Weighted cluster bounds for the ionic Hubbard model on a chain with pentagons and four sites per cell at n = 7/8

Spin-½ electrons move on an infinite one-dimensional lattice with sites A, B, C and D in each cell. Each cell's bonds, with the far end's cell offset in brackets, are of three types:
  α: A–B, B–C
  β: A–D, D–C(1)
  γ: D–D(1)
Coordination numbers are 2 for A, B and C, and 4 for D.

  H = −Σ_bonds t T_ij + Σ_sites [U d_i + ε n_i],

with T_ij = Σ_σ (c†_iσ c_jσ + h.c.), n_i = n_i↑ + n_i↓ and d_i = n_i↑ n_i↓. Here t = 1 and U = 4; ε = −0.5 on A and C; ε = 0.5 on B and D. There are n = 7/8 electrons per site, or 7/2 per cell, and e is the ground-state energy per site. How well do clusters of 2 to 7 sites, and stars, bound e from below?

Bounds are rounded outwards (lower ones down, upper ones up), and levels are rounded down unless marked “about”. Unless stated otherwise, gaps and percentages come from the printed numbers.

Single bonds. Sharing each site's terms equally among its bonds writes H − μ Σ n_i, with μ = −0.5, as a sum of two-site operators h.
  α, 2 per cell (1 = A, 2 = B): h = −T_12 + 2(d_1 + d_2) + 0.5 n_2. With N = 0 to 4 electrons the lowest levels are 0, 0.25 − 0.25√17 ≥ −0.7808, −0.7576, 2.75 − 0.25√17 ≥ 1.7192 and 5.
  β, 2 per cell (1 = A, 2 = D): h = −T_12 + 2 d_1 + d_2 + 0.25 n_2. The levels are 0, 0.125 − 0.125√65 ≥ −0.8828, −1.1431, 1.875 − 0.125√73 ≥ 0.8069 and 3.5.
  γ, 1 per cell (1 = D, 2 = D): h = −T_12 + (d_1 + d_2) + 0.25(n_1 + n_2). The levels are 0, −0.75, 1 − 0.5√17 ≥ −1.0616, 0.75 and 3.
A cell has ⟨Σ n_i⟩ = 3.5, so e ≥ [2 × (−0.7808) + 2 × (−1.1431) − 1.0616 − 0.5 × 3.5]/4 ≥ −1.6649.

Stars. Give each site its own terms, with μ = 1.2, and half of each of its bonds. Its neighbours then enter through a single orbital 2, with hopping ½√(Σt²).
  A and C: Σt² = 2 × 1², so h = −√0.5 T_12 + 4 d_1 − 1.7 n_1, with lowest levels 0, −0.85 − 0.05√489 ≥ −1.9557, −2.4391, −1.9 and 0.6 for N = 0 to 4.
  B: Σt² = 2 × 1², so h = −√0.5 T_12 + 4 d_1 − 0.7 n_1, with lowest levels 0, −0.35 − 0.05√249 ≥ −1.1390, −1.5747, 0.95 − 0.05√1289 ≥ −0.8452 and 2.6 for N = 0 to 4.
  D: Σt² = 4 × 1², so h = −T_12 + 4 d_1 − 0.7 n_1, with lowest levels 0, −0.35 − 0.05√449 ≥ −1.4095, −2.0858, 0.95 − 0.05√1489 ≥ −0.9794 and 2.6 for N = 0 to 4.
So e ≥ [2 × (−2.4391) − 1.5747 − 2.0858 + 1.2 × 3.5]/4 ≥ −1.0847.

Upper bounds come from trial states. Uncorrelated sites, filled at random so as to minimize just the on-site terms, have energy −0.0625. A Hartree–Fock state (local spins up to 0.37, a net spin of 0.06 per site) gives e ≤ −0.6876. Matrix-product states of bond dimension 16, 40 and 100 give e ≤ −0.7765, −0.7934 and −0.7959. A gap is the distance from a lower bound to −0.7959, relative to the energy −0.0625 + 0.7959 = 0.7334 gained over the uncorrelated sites.

Anderson's clusters. Averaging a ground state over the lattice's symmetries keeps its energy and gives equivalent terms equal means. The equivalent sites are A ~ C. So if a cluster operator h has the same total coefficient, for each type of term, as one cell of H − μ Σ n_i, then 4e − 3.5μ = ⟨h⟩, which is at least the lowest level λ of h over all sectors of particle number and Sᶻ. Each bound has its own best μ, and a cluster's means refer to a mixture of the lowest states of h with the right density. Several clusters (I, II, …) may share h, and then their λ add. In equal sharing, each of them counts once for every symmetric copy that it has per cell. The table gives the lower bound on e when each total is shared equally, and when the shares are optimized. Sites are named by position, so B1 is site B of cell 1.
row | sites | shape | bonds | largest sector | equal weights | optimized | gap | seconds
(a) | A0 B0 D0; D0 A1 D1 | path; path | 1α 1β; 1β 1γ | 9 | −1.3293 | −1.2403 | 61% | 0.1
(b) | D0 A1 B1 D1 | path | 1α 1β 1γ | 36 | −1.1625 | −1.1551 | 49% | <0.1
(c) | D0 A1 B1 C1 D1 | 5-ring | 2α 2β 1γ | 100 | −0.9084 | −0.9084 | 15% | <0.1
(d) | A0 D0 A1 B1 C1 D1 | 5-ring, one dangling site | 2α 3β 1γ | 400 | −0.9547 | −0.9014 | 14% | 0.5
(e) | A0 D0 A1 B1 C1 D1 C2 | 5-ring, two dangling sites | 2α 4β 1γ | 1225 | −0.9793 | −0.8972 | 14% | 0.9
(f) | D0 A1 B1 C1 D1 C2 D2 | 5-ring, two dangling sites | 2α 3β 2γ | 1225 | −0.9385 | −0.8705 | 10% | 2
With equal weights (d), (e) and (f) each lose to some smaller cluster. Optimized, (d) with 6 sites beats every equal-weight row.

Number the sites as listed, from 1. Row (a) has bonds α 12, β 13 in I and β 23, γ 13 in II. Its optimized weights, at μ = 0.97, round to
  h on I = −2 T_12 − 1.36 T_13 + 7.14 d_1 + 4 d_2 + 0.71 d_3 − 2.53 n_1 − 0.47 n_2 − 0.32 n_3.
  h on II = −0.64 T_23 − T_13 + 0.86 d_2 + 1.15 d_1 + 2.14 d_3 − 0.41 n_2 − 0.02 n_1 − 0.13 n_3.
With 0, 1, 2, … electrons the lowest levels are about 0.00, −4.11, −6.125, −6.125, −5.44, −1.13, 5.21 on I; 0.00, −1.33, −2.232, −2.230, −1.74, 0.24, 3.03 on II. The proved minima give e ≥ [−6.1254 − 2.2319 + 0.97 × 3.5]/4 ≥ −1.2406. A separate certificate, not shown, has less rounded coefficients, and its own minima over all particle numbers give −1.2403.

Row (b) has bonds α 23, β 24, γ 14. Its optimized weights, at μ = 0.82, round to
  h = −2 T_23 − 2 T_24 − T_14 + 8 d_2 + 4 d_3 + 0.92 d_1 + 3.08 d_4 − 2.64 n_2 − 0.32 n_3 + 0.09 n_1 − 0.41 n_4.
The levels are about 0.00, −4.59, −7.06, −7.490, −7.490, −5.82, −3.09, 2.10, 9.44. The proved minimum gives e ≥ [−7.4905 + 0.82 × 3.5]/4 ≥ −1.1552. A separate certificate with less rounded coefficients gives −1.1551.

Row (d) has bonds α 34 45, β 12 25 36, γ 26. Its optimized weights, at μ = 1.02, round to
  h = −0.99 T_34 − 1.01 T_45 − 0.14 T_12 − 0.97 T_25 − 0.89 T_36 − T_26 + 0.18 d_1 + 3.84 d_3 + 3.98 d_5 + 4 d_4 + 2.21 d_2 + 1.79 d_6 − 0.14 n_1 − 1.43 n_3 − 1.47 n_5 − 0.52 n_4 − 0.3 n_2 − 0.22 n_6.
The levels are about 0.00, −2.86, −5.28, −6.38, −6.99, −7.175, −7.177, −7.09, −6.27, −3.55, −0.31, 3.28, 7.84. The proved minimum gives e ≥ [−7.1775 + 1.02 × 3.5]/4 ≥ −0.9019. A separate certificate with less rounded coefficients gives −0.9014.

Row (f) has bonds α 23 34, β 14 25 56, γ 15 57. In its certificate, at μ = 0.97, h is the sum over rows of the coefficient times the average of the operators.
operators | equal share | mean at equal shares (uncertified) | optimized coefficient, rounded
T_ij on α bonds, total −2:
  T_23 | 1/2 | 1.16 | −1.05
  T_34 | 1/2 | 1.04 | −0.95
T_ij on β bonds, total −2:
  T_14 | 1/3 | 1.13 | −0.71
  T_25 | 1/3 | 0.74 | −1.01
  T_56 | 1/3 | 1.05 | −0.28
T_ij on γ bonds, total −1:
  T_15 | 1/2 | 0.54 | −0.73
  T_57 | 1/2 | 1.02 | −0.27
d_i on A and C, total 8:
  d_2 | 1/3 | 0.12 | 4.24
  d_4 | 1/3 | 0.14 | 3.58
  d_6 | 1/3 | 0.05 | 0.18
d_i on D, total 4:
  d_1 | 1/3 | 0.06 | 1.19
  d_5 | 1/3 | 0.12 | 2.89
  d_7 | 1/3 | 0.02 | −0.08
n_i on A and C, total −2.94:
  n_2 | 1/3 | 0.98 | −1.53
  n_4 | 1/3 | 1.00 | −1.3
  n_6 | 1/3 | 0.93 | −0.11
n_i on D, total −0.47:
  n_1 | 1/3 | 0.80 | −0.13
  n_5 | 1/3 | 0.84 | −0.39
  n_7 | 1/3 | 0.66 | 0.05
The terms that leave no choice add 4 d_3 − 0.47 n_3.
The levels are about 0.00, −2.79, −5.04, −6.10, −6.60, −6.865, −6.879, −6.876, −6.867, −6.54, −5.76, −3.24, −0.23, 3.58, 8.24. The proved minimum gives e ≥ [−6.8793 + 0.97 × 3.5]/4 ≥ −0.8711. A separate certificate with less rounded coefficients gives −0.8705. Equal weights let ⟨T_57⟩ exceed ⟨T_15⟩ by 0.48, and the optimum brings both to about 0.90.

Reweighting (f) gains 0.0680, or 48% of its gap at equal weights. By the unrounded bounds of separate runs, reweighting only d_i gives 27% of that gain, only T_ij gives 16% and only n_i gives 4%. Reweighting all but d_i gives 21%, all but T_ij gives 38% and all but n_i gives 59%.

The gap 0.0746 of (f) splits among the terms of H by the difference of their uncertified means:
term | coefficient per site | mean in the bound | in the best trial state | part of the gap
T_ij on α bonds | −0.5 | 0.99521 | 1.00309 | −0.004
T_ij on β bonds | −0.5 | 0.84027 | 0.79698 | 0.022
T_ij on γ bonds | −0.25 | 0.90407 | 0.67130 | 0.058
d_i on A and C | 2 | 0.09262 | 0.09476 | 0.004
d_i on D | 1 | 0.07585 | 0.07143 | −0.004
n_i on D | 0.125 | 0.77884 | 0.76795 | −0.001
Three smaller terms, not listed, make up 0.00005.

Result: −0.8705 ≤ e ≤ −0.7959, a gap of 10%. The lower bound comes from the separate certificate for row (f). The best mean-field energy found, −0.6876, is too high by 0.1083 to 0.1829.